Twelve pairs in 24 levels with a shell gap, with constant pairing

A grain has 24 twofold levels at ε₁, …, ε₂₄ = 0, 1, 2, 3, 4, 5, 6, 7, 8, 9, 10, 11, 16, 17, 18, 19, 20, 21, 22, 23, 24, 25, 26, 27. With b_i† creating a pair in level i and n_i = b_i†b_i = 0 or 1, H = Σ 2ε_i n_i − Σ G_ij b_i†b_j, where G_ij = 0.5 for all i and j. Bound the lowest energy E of 24 electrons that are all paired (2,704,156 states).

Bounds are rounded outwards (lower ones down, upper ones up). Gaps come from the printed numbers.

The best single filling of twelve levels gives E ≤ 132 − 6 = 126. Second-order perturbation theory lowers that by 0.5²/10 + 0.5²/12 + 0.5²/12 + 0.5²/14 + … (144 terms) ≈ 1.264, to 124.736, which the bounds below show to be over E. ⟨H⟩ is linear in the positive matrix P_ij = ⟨b_i†b_j⟩ of trace 12, and a single pair's energies are ≥ −1.63, 1.22, 3.34, 5.40, …, so E ≥ 12·(−1.63) = −19.56. Yang's cap of 12·13/24 = 13/2 on P's eigenvalues gives E ≥ (13/2)·(−1.63) + (11/2)·1.22 ≥ −3.89.

Projected BCS gives E ≤ 123.782, a gain of 2.218 on the single filling, and gaps are shares of that. Minimizing ⟨H⟩ under more and more conditions that every state obeys (⪰ 0 marks a Gram matrix) gives lower bounds:
(1) P ⪰ 0, ⟨n_i⟩ ≤ 1 and Σ⟨n_i⟩ = 12 (300 moments, 90 ms): E ≥ 40.862, gap 3739%. This optimum has |P(1,2)| = 1.00, above √((1 − ⟨n₁⟩)(1 − ⟨n₂⟩)) = √((1 − 1.00)(1 − 1.00)), which (2) forbids.
(2) Holes, ⟨b_i b_j†⟩ ⪰ 0 (300 moments, 90 ms): E ≥ 123.483, gap 13%.
(3) Positive density matrices for all 276 sets of two levels (576 moments, 0.6 s): E ≥ 123.483, no gain to these digits.
(4) ⟨n_i n_j⟩ ⪰ 0 and Σ_j ⟨n_i n_j⟩ = 12⟨n_i⟩ (576 moments, 0.9 s): E ≥ 123.574, gap 9.4%.
(5) The 48 matrices ⟨m b_i†b_j + (1 − m) b_j b_i†⟩ ⪰ 0, with m = n_k or 1 − n_k and i, j ≠ k (576 moments, 2 s): E ≥ 123.574, no gain to these digits.
At (5), dropping (2) gives 123.516, (3) gives 123.483 and (4) gives 123.483.

Some of the moments at some of these optima (uncertified), beside the trial states':
optimum | (1) | (2) | (4) | projected BCS
⟨n₁⟩ | 1.00 | 0.99 | 0.99 | 1.00
⟨n₉⟩ | 1.00 | 0.97 | 0.98 | 0.98
⟨n₁₀⟩ | 1.00 | 0.97 | 0.97 | 0.98
⟨n₁₁⟩ | 0.76 | 0.95 | 0.96 | 0.97
⟨n₁₂⟩ | 0.49 | 0.94 | 0.95 | 0.96
⟨n₁₃⟩ | 0.13 | 0.06 | 0.05 | 0.04
⟨n₁₄⟩ | 0.11 | 0.05 | 0.04 | 0.03
⟨n₁₅⟩ | 0.09 | 0.03 | 0.03 | 0.02
⟨n₁₆⟩ | 0.08 | 0.03 | 0.02 | 0.02
⟨n₂₄⟩ | 0.03 | 0.01 | 0.01 | 0.005
P(12,1) | 0.70 | 0.02 | 0.02 | 0.01
P(12,11) | 0.61 | 0.05 | 0.04 | 0.03
P(12,13) | 0.25 | 0.14 | 0.14 | 0.09
P(12,14) | 0.23 | 0.12 | 0.11 | 0.08
P(12,24) | 0.12 | 0.04 | 0.03 | 0.03
P's top eigenvalue | 12.00 | 1.47 | 1.38 | 1.29

So E is 123.574 to 123.782, with the lower bound from step (4), whose own certificate isn't printed. Other sectors are bounded by separate runs of step (5) and of the trial states. With levels 12 and 13 blocked by single electrons (energy 11 + 16) and eleven pairs in the rest, the total is 129.966 to 130.034. Breaking that pair changes the energy by 6.184 to 6.460, against 5 without interaction. With levels 11 and 13 blocked by single electrons (energy 10 + 16) and eleven pairs in the rest, the total is 130.922 to 130.998. Breaking that pair changes the energy by 7.140 to 7.424, against 6 without interaction.